The best shape of cluster for the Hubbard model on the square lattice with diagonal bonds at n = 1

Spin-½ electrons move on an infinite two-dimensional lattice. The bond vectors, in the lattice basis, are of two types:
  α (sides): (1,0), (0,1), with t = 1
  β (diagonals): (1,1), (1,−1), with t = −0.2
Each site has eight bonds.

  H = −Σ_bonds t T_ij + Σ_sites U d_i,

with T_ij = Σ_σ (c†_iσ c_jσ + h.c.), n_i = n_i↑ + n_i↓ and d_i = n_i↑ n_i↓. Here U = 6. There is n = 1 electron per site, and e is the ground-state energy per site.

Which of these clusters of four sites gives the highest lower bound on e? Sites are named by position, so 10 is the site at (1,0).
  (a) 01 02 10 13
  (b) 01 02 10 21
  (c) 00 02 11 21
  (d) 01 02 03 10
  (e) 01 02 10 20
  (f) 02 10 11 21
  (g) 01 02 10 11
  (h) 00 01 02 11
  (i) 00 01 10 11

Bounds are rounded outwards (lower ones down, upper ones up), and a tiny safety margin can shift even round values. Gaps come from the printed numbers.

Averaging a ground state over the lattice's symmetries keeps its energy and gives equivalent terms equal means. So if a cluster operator h has the same total coefficient, for each type of term, as one cell of H − μ Σ n_i, then e − μ = ⟨h⟩, which is at least the lowest level λ of h over all sectors of particle number and Sᶻ. Each bound has its own best μ, and a cluster's means refer to a mixture of the lowest states of h with the right density. A cell has two α bonds and two β bonds, so with the sites numbered as listed, equal weights are:
cluster | bonds | shape | weight of a bond (α, β) | of a site
(a) | α 12, β 13 24 | path | 2, 1 | 1/4
(b) | α 12, β 13 34 | path | 2, 1 | 1/4
(c) | α 34, β 13 23 | star | 2, 1 | 1/4
(d) | α 12 23, β 14 | path | 1, 2 | 1/4
(e) | α 12 34, β 13 | path | 1, 2 | 1/4
(f) | α 23 34, β 13 24 | triangle, one dangling site | 1, 1 | 1/4
(g) | α 12 14 34, β 13 24 | two triangles | 2/3, 1 | 1/4
(h) | α 12 23 24, β 14 34 | two triangles | 2/3, 1 | 1/4
(i) | α 12 13 24 34, β 14 23 | complete graph | 1/2, 1 | 1/4

Upper bounds come from trial states. Uncorrelated sites, filled at random so as to minimize just the on-site terms, have energy 0. A Hartree–Fock state in a doubled cell (local spins up to 0.41, hardly any net spin) gives e ≤ −0.5926. Separate strips holding 3/4 of the bonds, in matrix-product states of bond dimension 120, give e ≤ −0.5726. A gap is the distance from a lower bound to −0.5926, relative to the energy 0.5926 gained over the uncorrelated sites.

Each bound is at its best μ. N lists the particle numbers in one optimal mixture, with uncertified probabilities.
cluster | equal weights | optimized weights | gap | N | seconds
(a) | −3.3488 | −2.8381 | 379% | 4 | <0.1
(b) | −3.4339 | −2.8403 | 379% | 2 (0.02), 3 (0.29), 4 (0.48), 5 (0.10), 6 (0.11) | 0.1
(c) | −3.3480 | −2.8063 | 374% | 3 (0.03), 4 (0.94), 5 (0.03) | 0.1
(d) | −2.2973 | −2.1445 | 262% | 4 | 0.1
(e) | −2.8406 | −2.8381 | 379% | 4 | <0.1
(f) | −2.0525 | −1.6943 | 186% | 3 (0.14), 4 (0.72), 5 (0.14) | 0.1
(g) | −1.8271 | −1.6298 | 175% | 4 | <0.1
(h) | −1.4982 | −1.2903 | 118% | 4 | <0.1
(i) | −1.2123 | −1.2123 | 105% | 4 | <0.1

Cluster (i) is best either way. Here a cluster with more bonds always gives the better optimized bound. Reweighting helps (b) most, by 0.5936.

The weights of (b), at μ = 3, round to
  h = −2 T_12 + 0.4 T_13 + 3.91 d_1 + 2.09 d_2 − 1.95 n_1 − 1.05 n_2.
With 0, 1, 2, … electrons the lowest levels are about 0.00, −3.58, −5.839, −5.841, −5.841, −5.841, −5.840, −3.58, 0.00. The proved minimum gives e ≥ −5.8407 + 3 = −2.8407. A separate certificate, not shown, has less rounded coefficients, and its own minimum over all particle numbers gives −2.8403.

The weights of (h), at μ = 2.28, round to
  h = −1.3(T_12 + T_23)/2 − 0.7 T_24 + 0.4(T_14 + T_34)/2 + 0.61(d_1 + d_3)/2 + 4.77 d_2 + 0.62 d_4 − 0.18(n_1 + n_3)/2 − 2.01 n_2 − 0.09 n_4.
The levels are about 0.00, −2.51, −3.24, −3.548, −3.571, −3.527, −3.35, −1.82, 1.44. The proved minimum gives e ≥ −3.5711 + 2.28 = −1.2911. A separate certificate with less rounded coefficients gives −1.2903.

For (i) the weights, at μ = 0.41, round to
  h = −2(T_12 + T_13 + T_24 + T_34)/4 + 0.4(T_14 + T_23)/2 + 6(d_1 + d_2 + d_3 + d_4)/4 − 0.41(n_1 + n_2 + n_3 + n_4)/4.
The levels are about 0.00, −0.90, −1.602, −1.621, −1.622, −0.67, 0.25, 2.58, 5.18. The proved minimum gives e ≥ −1.6223 + 0.41 = −1.2123.

The gap 0.6197 of (i) splits among the terms of H by the difference of their uncertified means:
term | coefficient per site | mean in the bound | in the best trial state | part of the gap
T_ij on α bonds | −2 | 0.8755 | 0.5326 | 0.686
T_ij on β bonds | 0.4 | 0.0000 | 0.0000 | 0.000
d_i | 6 | 0.0898 | 0.0788 | −0.066

Two shapes can share H, each adding its own λ. Pairing (i) with (a), (b), (c), (d), (e), (f), (g) or (h) gains nothing at this precision.

Result: −1.2123 ≤ e ≤ −0.5926, a gap of 105%. The lower bound comes from cluster (i), as worked above.

With U set to zero, the optimized bounds become (a) −4.0793, (b) −4.0793, (c) −4.0399, (d) −3.3942, (e) −4.0793, (f) −2.8285, (g) −2.8285, (h) −2.3777 and (i) −2.0001, so the lead is unchanged.